How many s, p and d electrons does Co¹⁴⁺ have?

Co¹⁴⁺ (aluminium-like cobalt) has 13 electrons and a fixed nucleus, with H = Σᵢ(−½∇ᵢ² − 27/rᵢ) + W (continuum, nonrelativistic, atomic units), where W sums 1/rᵢⱼ over 78 pairs. Let n count the electrons with orbital angular momentum l. Bound ⟨n⟩ in an exact ground state, of energy E.

Bounds are rounded outwards (lower ones down, upper ones up). The gap and percentages come from the printed numbers.

The Hartree–Fock determinant [Ne] 3s² 3p ²P° gives E ≤ −1291.4. So for any number t, a lower bound L on H + tn gives, in the ground state, t⟨n⟩ ≥ L − E ≥ L + 1291.4. Smearing the 13 electrons to Gaussians of width s lowers their repulsion, and their difference from a screening charge (charges q shaped like exp(−r²/a²)) has a positive Coulomb energy. Dropping that square gives Onsager's inequality W ≥ Σᵢu(rᵢ) − D, with u(r) = maxₛ[Σq erf(r/√(a² + s²))/r − 1/(√(2π)s)] and D = ΣΣqq′/√(π(a² + a′²)). That leaves independent electrons, whose lowest levels we add up. At t = 0, (q, a) = (1.5, 0.054), (3.4, 0.14), (4.8, 0.25), (3.3, 0.62) gives D ≤ 283.36 (the unrounded sum of self-energies near 16.6, 32.9, 36.8, 7.01 and cross terms near 38.4, 31.8, 8.97, 64.3, 19.9, 26.7). At a few radii, with one term for each Gaussian and the smeared electron's self-energy last, adding the terms as rounded:

r | best s | u(r) | screened charge 27 − ru
0.05 | 0.045 | 20.6 + 25.1 + 21.1 + 6.0 − 8.9 = 63.9 | 23.8
0.1 | 0.062 | 13.7 + 21.9 + 20.0 + 5.9 − 6.4 = 55.1 | 21.5
0.2 | 0.098 | 7.4 + 15.3 + 17.0 + 5.7 − 4.1 = 41.3 | 18.7
0.5 | 0.23 | 2.99 + 6.74 + 9.24 + 4.72 − 1.73 = 21.96 | 16.0
1 | 0.49 | 1.49 + 3.38 + 4.75 + 3.06 − 0.81 = 11.87 | 15.1

Lower bounds on the filled levels of −½∇² − 27/r + u are 1s² −301.94, 2s² −51.63, 2p⁶ −47.89, 3s² −18.04, 3p −16.80, so E ≥ −1047.36 − 283.36 ≥ −1330.8. That gap, 39.4 or 3.1% of the upper bound's size, gets divided by t, so t can't be small, while a large t distorts the atom.

The term tn shifts every level of one l by t, so t > 0 bounds the count from below and t < 0 from above. Each time the screening is refitted and the levels are refilled. An l that the determinant leaves empty is only lowered. The table has the best t of a round series, and, if that gives information, a smaller and a larger one.

l | t | L | count
s | 15 | −1268.3 | ≥ 1.5
s | 30 | −1208.3 | ≥ 2.7
s | 70 | −1117.0 | ≥ 2.4
s | −20 | −1462.9 | ≤ 8.6
s | −50 | −1685.8 | ≤ 7.9
s | −100 | −2310.3 | ≤ 10.2
p | 15 | −1238.8 | ≥ 3.5
p | 30 | −1148.8 | ≥ 4.7
p | 70 | −1108.8 | ≥ 2.6
p | −15 | −1463.3 | ≤ 11.5
p | −30 | −1598.3 | ≤ 10.3
p | −70 | −2027.0 | ≤ 10.6
d | −15 | −1367.3 | ≤ 5.1
d | −30 | −1412.3 | ≤ 4.1
d | −70 | −1778.2 | ≤ 7.0

With the s levels raised by 30, (q, a) = (1.6, 0.055), (4.3, 0.15), (4.3, 0.28), (2.9, 0.63) gives D ≤ 291.32 and, per electron, the lower bounds 1s² −270.86, 2p⁶ −47.25, 2s² −21.06, 3p³ −16.54, so H + tn ≥ −916.96 − 291.32 ≥ −1208.3. Compared with t = 0, the filling has 2 more in 3p, with 2 fewer in 3s. Hence the s count is ≥ (−1208.3 + 1291.4)/30 ≥ 2.7.

With the s levels lowered by 50, (q, a) = (1.6, 0.056), (3.7, 0.16), (3.6, 0.36), (4, 1.3) gives D ≤ 197.39 and, per electron, the lower bounds 1s² −363.82, 2s² −108.94, 3s² −71.17, 4s² −60.30, 5s² −56.00, 2p³ −55.98, so H + tn ≥ −1488.40 − 197.39 ≥ −1685.8. Compared with t = 0, the filling has 2 more in 4s and 2 more in 5s, with 3 fewer in 2p and 1 fewer in 3p. Hence the s count is ≤ (−1685.8 + 1291.4)/(−50) ≤ 7.9.

With the p levels lowered by 30, (q, a) = (1.5, 0.054), (3.5, 0.14), (4.7, 0.25), (3.3, 0.6) gives D ≤ 286.74 and, per electron, the lower bounds 1s² −301.46, 2p⁶ −77.61, 2s² −51.39, 3p³ −46.71, so H + tn ≥ −1311.49 − 286.74 ≥ −1598.3. Compared with t = 0, the filling has 2 more in 3p, with 2 fewer in 3s. Hence the p count is ≤ (−1598.3 + 1291.4)/(−30) ≤ 10.3.

Taking the best rows, and that each count lies between 0 and 13:

l | determinant | certified
s | 2 + 2 + 2 | 2.7 to 7.9
p | 6 + 1 | 4.7 to 10.3
d | 0 | 0.0 to 4.1

The lower bounds account for 7.4 of the 13 electrons, or 57%. The table shows a positive mean count for s and p, and leaves that open for d.